A donor in a prolate valley

The masses along x, y and z are 1, 1 and 5. In effective atomic units H = ½p_x² + ½p_y² + 0.1p_z² − 1/r. Enclose E, the second level with L_z = m = 2 and odd parity under z → −z, in the 3D continuum.

Bounds are rounded outwards (lower ones down, upper ones up). Gaps and percentages come from the printed numbers.

Lowering every inverse mass to 0.2 leaves a Coulomb level with n = 5, so E ≥ −1/(2·0.2·5²) ≥ −0.10000.

To prove E ≥ ε, show that H − ε has at most one negative eigenvalue. For a share t of the kinetic energy, write H − ε = [t(p² + λ²)/2 − 1/r] + W. The bracket is diagonal in the Sturmians, which are Coulomb functions with the common exponent λ and ⟨1/r⟩ = 1. Its entries are tλn − 1, with n = radial nodes + ℓ + 1, so only the first few are negative. W is a sum of squares ‖Xψ‖². Projecting each Xψ on a few Sturmians can only lower it, and leaves a finite matrix (Bazley–Fox).

Take t = 0.2, λ = 0.62 and ε = −0.03845, so that W = 0.4(p_x² + p_y²) + 0.00001. Drop the last term, which is positive. Let c₁ to c₉ be ψ's coefficients on (nℓ) = 4f, 5f, 6f, 6h, 7f, 7h, 8f, 8h, 8k. The bracket is nonnegative on all others, and on these it gives
  −0.504c₁² − 0.38c₂² − 0.256c₃² − 0.256c₄² − 0.132c₅² − 0.132c₆² − 0.008c₇² − 0.008c₈² − 0.008c₉².
Projected on n ≤ 7, the term in p_x² + p_y² adds
  0.6596(c₁ + 0.3453c₂ − (3/128)c₃ + (21√5/128)c₄ − 0.04992c₅ + 0.1236c₆ − 0.02365c₇ + 0.04500c₈)²
  + 0.7266(c₂ + (22√2/75)c₃ − 0.01687c₄ − 0.1446c₅ + 0.3578c₆ − 0.06851c₇ + 0.1303c₈)²
  + 0.7275(c₃ − (√5/55)c₄ + (√30/20)c₅ − (√15/220)c₆ − (√330/110)c₇ + 0.3142c₈)²
  + 0.7150(c₄ + (7√3/111)c₆ − 0.07038c₈ + 0.5095c₉)²
  + 0.4547(c₅ − (√2/22)c₆ + (2√11/11)c₇ − (√13/22)c₈)²
  + 0.3071(c₆ + (√26/13)c₈ − 0.1296c₉)²
  + 0.2480(c₇)²
  + 0.2480(c₈)²
  + 0.2480(c₉)².
The sum has the diagonal 0.156, 0.425, 0.597, 0.549, 0.394, 0.289, 0.429, 0.388, 0.431. Eliminating c₉ down to c₁ gives the pivots 0.431, 0.385, 0.408, 0.228, 0.230, 0.186, 0.181, −0.212, 0.036. With only one negative pivot, E ≥ −0.03845.

Now every square is projected on n ≤ N + 1 and ℓ ≤ max ℓ + 1. The upper bound is Rayleigh–Ritz's on n ≤ N, with its own λ, and both are checked in interval arithmetic.
N | max ℓ | functions | λ | t | lower | upper | gap/binding | seconds, given λ
5 | 4 | 2 | 0.65 | 0.2 | −0.044 | −0.0269 | 0.52 | 0.03
6 | 5 | 4 | 0.6 | 0.2 | −0.0387 | −0.0285 | 0.31 | 0.02
8 | 7 | 9 | 0.6 | 0.19 | −0.0343 | −0.0315 | 0.086 | 0.03
10 | 9 | 16 | 0.6 | 0.18 | −0.03292 | −0.03242 | 0.015 | 0.02
13 | 12 | 30 | 0.6 | 0.18 | −0.032667 | −0.032616 | 0.0016 | 0.02
17 | 13 | 54 | 0.6 | 0.18 | −0.0326473 | −0.0326406 | 2.1e-4 | 0.03
23 | 15 | 98 | 0.6 | 0.18 | −0.03264516 | −0.03264419 | 3.0e-5 | 0.04
31 | 18 | 168 | 0.5 | 0.19 | −0.032644864 | −0.032644731 | 4.1e-6 | 0.06
43 | 22 | 310 | 0.5 | 0.19 | −0.0326448216 | −0.0326448191 | 7.7e-8 | 0.1
λ and t are only roughly tuned in each row, so a row can do worse than an earlier bound. The binding energy obeys 0.0326448191 ≤ −E ≤ 0.0326448216, and relative gaps use its lower end. The earlier lower bounds fall short of the best upper one by 206% (heaviest mass) and 18% (the worked projection).

At N = 23 and ε = −0.03264516, W = 0.41(p_x² + p_y²) + 0.01p_z² + 0.00024516. Without the term in p_x² + p_y², the bound is −0.108; without p_z², the bound is −0.03361.

Keeping only the lowest angular momenta, at N = 23 and the same λ, with t searched afresh:
max ℓ | its weight in ψ at N = 43 (uncertified) | lower | upper
3 | 0.7576 | none found | −0.0272
5 | 0.1734 | −0.0354 | −0.0307
7 | 0.0540 | −0.03331 | −0.03209
9 | 0.0124 | −0.03276 | −0.03251
11 | 0.0023 | −0.032662 | −0.032620

The best Ritz function's moments (uncertified) are ⟨1/r⟩ ≈ 0.0653, ⟨x² + y²⟩ ≈ 286, ⟨z²⟩ ≈ 102, ⟨p_x² + p_y²⟩ ≈ 0.0472 and ⟨p_z²⟩ ≈ 0.0905.

Other levels, bounded the same way:
sector | level | lower | upper | level − E ≥ | ≤
m = 0, even in z | 1 | −0.791140 | −0.791084 | −0.758496 | −0.758439
m = 0, odd in z | 1 | −0.293309 | −0.293294 | −0.260665 | −0.260649
m = 1, even in z | 1 | −0.161259 | −0.161257 | −0.128615 | −0.128612
m = 2, odd in z | 1 | −0.047846 | −0.047844 | −0.015202 | −0.015199

Varying the mass along z:
mass along z | binding at least | at most
1.5 | 0.022812 | 0.022815
3.5 | 0.029499 | 0.029501
5 | 0.032644 | 0.032645
7 | 0.035745 | 0.035748